An electron and a repulsive charge in a 135° sector: hypervirial bounds

In effective atomic units, H = −½∇² + 1/r acts in the 2D continuum region r < 2, 0 < φ < 3π/4, with ψ = 0 at r = 2 and ψ = 0 on the flat part of the boundary. The wave function is regular at r = 0. Use moments of the density to locate E, the second level with the angular factor sin(4φ/3), and its force on the wall at r = R = 2, meaning −∂E/∂R at fixed potential. Levels are counted within that sector.

Bounds, including intermediate ones, are rounded outwards (lower ones down, upper ones up). Gaps come from the printed numbers.

With r = 2x and e = 8E, u = √r × (radial function) obeys −u″ + Qu = eu, where Q = (55/36)/x² + 4/x. Let ∫u² dx = 1 and w = u′(1)². For g(0) = 0, the commutator with g∂ + ∂g gives ⟨Dg⟩ = g(1)w, where Dg = ½g‴ + 2(e − Q)g′ − Q′g. So
  g = x: w = 2e − 4⟨1/x⟩
  g = x²: w = 4e⟨x⟩ − (55/18)⟨1/x⟩ − 12
  g = x³: w = 6e⟨x²⟩ − 28/9 − 20⟨x⟩
  g = x⁴: w = 8e⟨x³⟩ + (17/6)⟨x⟩ − 28⟨x²⟩
  g = x⁵: w = 10e⟨x⁴⟩ + (160/9)⟨x²⟩ − 36⟨x³⟩
  g = x⁶: w = 12e⟨x⁵⟩ + (805/18)⟨x³⟩ − 44⟨x⁴⟩
  g = x⁷: w = 14e⟨x⁶⟩ + (260/3)⟨x⁴⟩ − 52⟨x⁵⟩
  g = x⁸: w = 16e⟨x⁷⟩ + (2639/18)⟨x⁵⟩ − 60⟨x⁶⟩
If Dg > 0 inside and g(1) ≤ 0, the two sides have opposite signs, so no level has that e. Dg is linear in e, so checking two energies excludes all between. The windows below are placed knowing the levels, from local-energy bounds.

g = x − 13x² + 161x³ − 1318x⁴ + 4181x⁵ − 6013x⁶ + 4022x⁷ − 1021x⁸ has g(1) = 0 and
  x·Dg = e(2x − 52x² + 966x³ − 10544x⁴ + 41810x⁵ − 72156x⁶ + 56308x⁷ − 16336x⁸) + 643/18 − (3104/9)x − (20863/3)x² + (1001096/9)x³ − (7549753/18)x⁴ + (1839436/3)x⁵ − (6459011/18)x⁶ + 61260x⁷.
At e = 32 that is 643/18 − (2528/9)x − (25855/3)x² + (1279304/9)x³ − (13623097/18)x⁴ + (5853196/3)x⁵ − (48020867/18)x⁶ + 1863116x⁷ − 522752x⁸, which stays above 0.77 on 0 < x < 1, coming closest near x = 0.65.
At e = 46 that is 643/18 − (2276/9)x − (28039/3)x² + (1401020/9)x³ − (16280185/18)x⁴ + (7609216/3)x⁵ − (66204179/18)x⁶ + 2651428x⁷ − 751456x⁸, which stays above 1.1 on 0 < x < 1, coming closest near x = 0.36.
This excludes 32 ≤ e ≤ 46.

g = 2x − 29x² + 244x³ − 1130x⁴ + 2708x⁵ − 3382x⁶ + 2098x⁷ − 511x⁸ has g(1) = 0 and
  x·Dg = e(4x − 116x² + 1464x³ − 9040x⁴ + 27080x⁵ − 40584x⁶ + 29372x⁷ − 8176x⁸) + 1451/18 − (3700/9)x − (24245/3)x² + (718040/9)x³ − (2238647/9)x⁴ + (991904/3)x⁵ − (3312257/18)x⁶ + 30660x⁷.
At e = 48 that is 1451/18 − (1972/9)x − (40949/3)x² + (1350488/9)x³ − (6143927/9)x⁴ + (4891424/3)x⁵ − (38376833/18)x⁶ + 1440516x⁷ − 392448x⁸, which stays above 1.3 on 0 < x < 1, coming closest near x = 0.18.
At e = 50 that is 1451/18 − (1900/9)x − (41645/3)x² + (1376840/9)x³ − (6306647/9)x⁴ + (5053904/3)x⁵ − (39837857/18)x⁶ + 1499260x⁷ − 408800x⁸, which stays above 0.84 on 0 < x < 1, coming closest near x = 0.40.
This excludes 48 ≤ e ≤ 50.

Local-energy bounds show that the second level is the only one between e = 50 and 95, with the next Δ ≈ 59.0 higher. For each degree of g, linear programs extend chains of excluded windows inwards from those two values until the steps become small, each aimed part of the way to the known level and checked exactly. On what is left, any g with g(1) = 1 puts w between the extremes of Dg.
degree | new windows | e ≥ | e ≤ | gap/Δ | w ≥ | w ≤ | seconds
4 | 0 | 50 | 95 | 0.76 | – | – | 0.04
6 | 0 | 50 | 95 | 0.76 | – | – | 0.06
8 | 1 | 51 | 95 | 0.75 | – | – | 0.1
10 | 3 | 61 | 95 | 0.58 | – | – | 0.2
12 | 13 | 64.8 | 67.1 | 0.039 | 120.4 | 124.5 | 0.5
14 | 11 | 65.57 | 65.80 | 0.0039 | 121.73 | 122.17 | 0.5
16 | 11 | 65.669 | 65.685 | 2.7e-4 | 121.921 | 121.950 | 0.7
The best of these give 8.2086 ≤ E ≤ 8.2107, and the force w/(2R³) = w/16 lies between 7.6200 and 7.6219.

The eigenfunction has e ≈ 65.7, ⟨1/x⟩ ≈ 2.354, ⟨x⟩ ≈ 0.5372 and ⟨x²⟩ ≈ 0.3446 (uncertified), so the first relation reads w ≈ 131.4 − 9.4 ≈ 122.